Critical couplings of the well e^(−2r) (1 − 3e^(−r))², from Birman–Schwinger traces

In the continuum in three dimensions, H = −∇² − g v(r) (ħ = 1, mass ½), with v(r) = e^(−2r) (1 − 3e^(−r))². Bound states with ℓ = 0 appear at couplings g₁ < g₂ < …. Bound the first two from the sums Tₙ = Σⱼ gⱼ⁻ⁿ, then repeat for v multiplied by e^(−r) and for v multiplied by r.

Bounds are rounded outwards (lower ones down, upper ones up). Percentages come from the printed numbers.

At zero energy the reduced radial function obeys f″ = −g v f. Starting from f(∞) = 1, it is regular when the Jost function D(g) = f(0) vanishes. In f = Σ(−g)ⁿfₙ, with f₀ = 1, each fₙ₊₁ is v fₙ integrated twice from infinity. With D = Σ(−g)ⁿdₙ:

v f₀ = e^(−2r) − 6e^(−3r) + 9e^(−4r)
f₁ = e^(−2r)/4 − 2e^(−3r)/3 + 9e^(−4r)/16
d₁ = 1/4 − 2/3 + 9/16 = 7/48 ≈ 0.1458333
v f₁ = e^(−4r)/4 − 13e^(−5r)/6 + 109e^(−6r)/16 − 75e^(−7r)/8 + 81e^(−8r)/16
f₂ = e^(−4r)/64 − 13e^(−5r)/150 + 109e^(−6r)/576 − 75e^(−7r)/392 + 81e^(−8r)/1024
d₂ = 1/64 − 13/150 + 109/576 − 75/392 + 81/1024 = 67393/11289600 ≈ 0.005969476
v f₂ = e^(−6r)/64 − 433e^(−7r)/2400 + 6119e^(−8r)/7200 − 247753e^(−9r)/117600 + 147025e^(−10r)/50176 − 55107e^(−11r)/25088 + 729e^(−12r)/1024
f₃ = e^(−6r)/2304 − 433e^(−7r)/117600 + 6119e^(−8r)/460800 − 247753e^(−9r)/9525600 + 5881e^(−10r)/200704 − 55107e^(−11r)/3035648 + 81e^(−12r)/16384
d₃ ≈ 0.0001143742
d₄ ≈ 1.252731×10⁻⁶, d₅ ≈ 8.808346×10⁻⁹, d₆ ≈ 4.297285×10⁻¹¹

Decimals are shown rounded, and later steps use unrounded values. D is the determinant Π(1 − g/gⱼ) of a positive kernel, so T₁ = d₁, T₂ = d₁T₁ − 2d₂, and so on by Newton's identities:

T₂ = 49/2304 − 67393/5644800 = 52657/5644800 ≈ 0.009328408
T₃ = 52657/38707200 − 67393/77414400 + 67495639/196709990400 ≈ 0.0008329668
T₄ ≈ 0.00012147433 − 0.00005568571 + 0.00001667957 − 5.01092×10⁻⁶ ≈ 0.00007745727
T₅ ≈ 7.251756×10⁻⁶, T₆ ≈ 6.797791×10⁻⁷

Positivity means Tₙ^(−1/n) < g₁ < Tₙ₋₁/Tₙ. By Bonferroni's inequalities, the first zero of D cut off at order n is a lower bound for odd n and an upper one for even n. A validated node count gives 10.6645895 < g₁ < 10.6645896, and brackets give each printed bound's relative error, from the middle of that interval.

n | Tₙ^(−1/n) | Tₙ₋₁/Tₙ | zero at order n
1 | 6.8 (36%) | none | 6.8 (36%)
2 | 10.35 (2.9%) | 15.7 (47%) | none
3 | 10.628 (0.34%) | 11.20 (5.0%) | 10.40 (2.5%)
4 | 10.6594 (0.049%) | 10.754 (0.84%) | 10.688 (0.22%)
5 | 10.66378 (0.0076%) | 10.682 (0.16%) | 10.6634 (0.011%)
6 | 10.66445 (0.0013%) | 10.6679 (0.031%) | 10.664635 (0.00043%)

Four traces also define a 2×2 Ritz problem, (T₁ − gT₂)(T₃ − gT₄) = (T₂ − gT₃)², or g² − 122.7608g + 1199.723 = 0. Its roots G₁ ≈ 10.7066 and G₂ ≈ 112.05 give g₁ ≤ 10.707, 2.1 times closer than T₃/T₄, and g₂ ≤ 112.1. Taking G₂⁻⁴ ≈ 6.34×10⁻⁹ out of T₄ raises that trace's bound from 10.65944 to g₁ ≥ 10.65965, which removes 4.1% of its error. Taking G₁⁻² ≈ 0.0087236 out of T₂ gives g₂ ≥ 40.6, which is 22% below the node count's g₂ ≈ 52.167.

For v multiplied by e^(−r):
v f₀ = e^(−3r) − 6e^(−4r) + 9e^(−5r)
f₁ = e^(−3r)/9 − 3e^(−4r)/8 + 9e^(−5r)/25
d₁ = 1/9 − 3/8 + 9/25 = 173/1800 ≈ 0.09611111
v f₁ = e^(−6r)/9 − 25e^(−7r)/24 + 361e^(−8r)/100 − 1107e^(−9r)/200 + 81e^(−10r)/25
f₂ = e^(−6r)/324 − 25e^(−7r)/1176 + 361e^(−8r)/6400 − 41e^(−9r)/600 + 81e^(−10r)/2500
d₂ = 1/324 − 25/1176 + 361/6400 − 41/600 + 81/2500 = 1461121/635040000 ≈ 0.002300833
d₃ ≈ 0.00002479902, d₄ ≈ 1.523561×10⁻⁷
T₂ = 29929/3240000 − 1461121/317520000 = 1471921/317520000 ≈ 0.004635680
T₃ ≈ 0.0004455403 − 0.0002211356 + 0.00007439707 ≈ 0.0002988018
T₄ ≈ 0.000028718170 − 0.000010665925 + 2.383462×10⁻⁶ − 6.09424×10⁻⁷ ≈ 0.00001982628
Then g² − 198.1786g + 2752.933 = 0, so 14.9863 ≤ g₁ ≤ 15.032 and, from T₂, 69.0 ≤ g₂ ≤ 184.

For v multiplied by r:
v f₀ = r e^(−2r) − 6r e^(−3r) + 9r e^(−4r)
f₁ = (1/4 + r/4)e^(−2r) − (4/9 + 2r/3)e^(−3r) + (9/32 + 9r/16)e^(−4r)
d₁ = 1/4 − 4/9 + 9/32 = 25/288 ≈ 0.08680556
v f₁ = (r/4 + r²/4)e^(−4r) − (35r/18 + 13r²/6)e^(−5r) + (499r/96 + 109r²/16)e^(−6r) − (91r/16 + 75r²/8)e^(−7r) + (81r/32 + 81r²/16)e^(−8r)
f₂ = (7/512 + r/32 + r²/64)e^(−4r) − (292/5625 + 331r/2250 + 13r²/150)e^(−5r) + (413/5184 + 935r/3456 + 109r²/576)e^(−6r) − (1087/19208 + 1237r/5488 + 75r²/392)e^(−7r) + (567/32768 + 81r/1024 + 81r²/1024)e^(−8r)
d₂ = 7/512 − 292/5625 + 413/5184 − 1087/19208 + 567/32768 ≈ 0.002141437
d₃ ≈ 0.00002206278, d₄ ≈ 1.242323×10⁻⁷
T₂ = 625/82944 − 8529280471/1991485440000 ≈ 0.003252331
T₃ ≈ 0.0002823204 − 0.0001858886 + 0.0000661883 ≈ 0.0001626201
T₄ ≈ 0.00001411633 − 6.964661×10⁻⁶ + 1.915172×10⁻⁶ − 4.969292×10⁻⁷ ≈ 8.569912×10⁻⁶
Then g² − 150.6930g + 2479.999 = 0, so 18.484 ≤ g₁ ≤ 18.81 and, from T₂, 48.5 ≤ g₂ ≤ 131.9.

In these two cases node counts give g₁ ≈ 14.9904 and 18.535, and g₂ ≈ 82.391 and 56.764, so g₂/g₁ goes from 4.89 to 5.50 and 3.06. Bargmann's 1/T₁ now falls short of g₁ by 31% and 38%, and T₂^(−1/2) by 2.0% and 5.4%.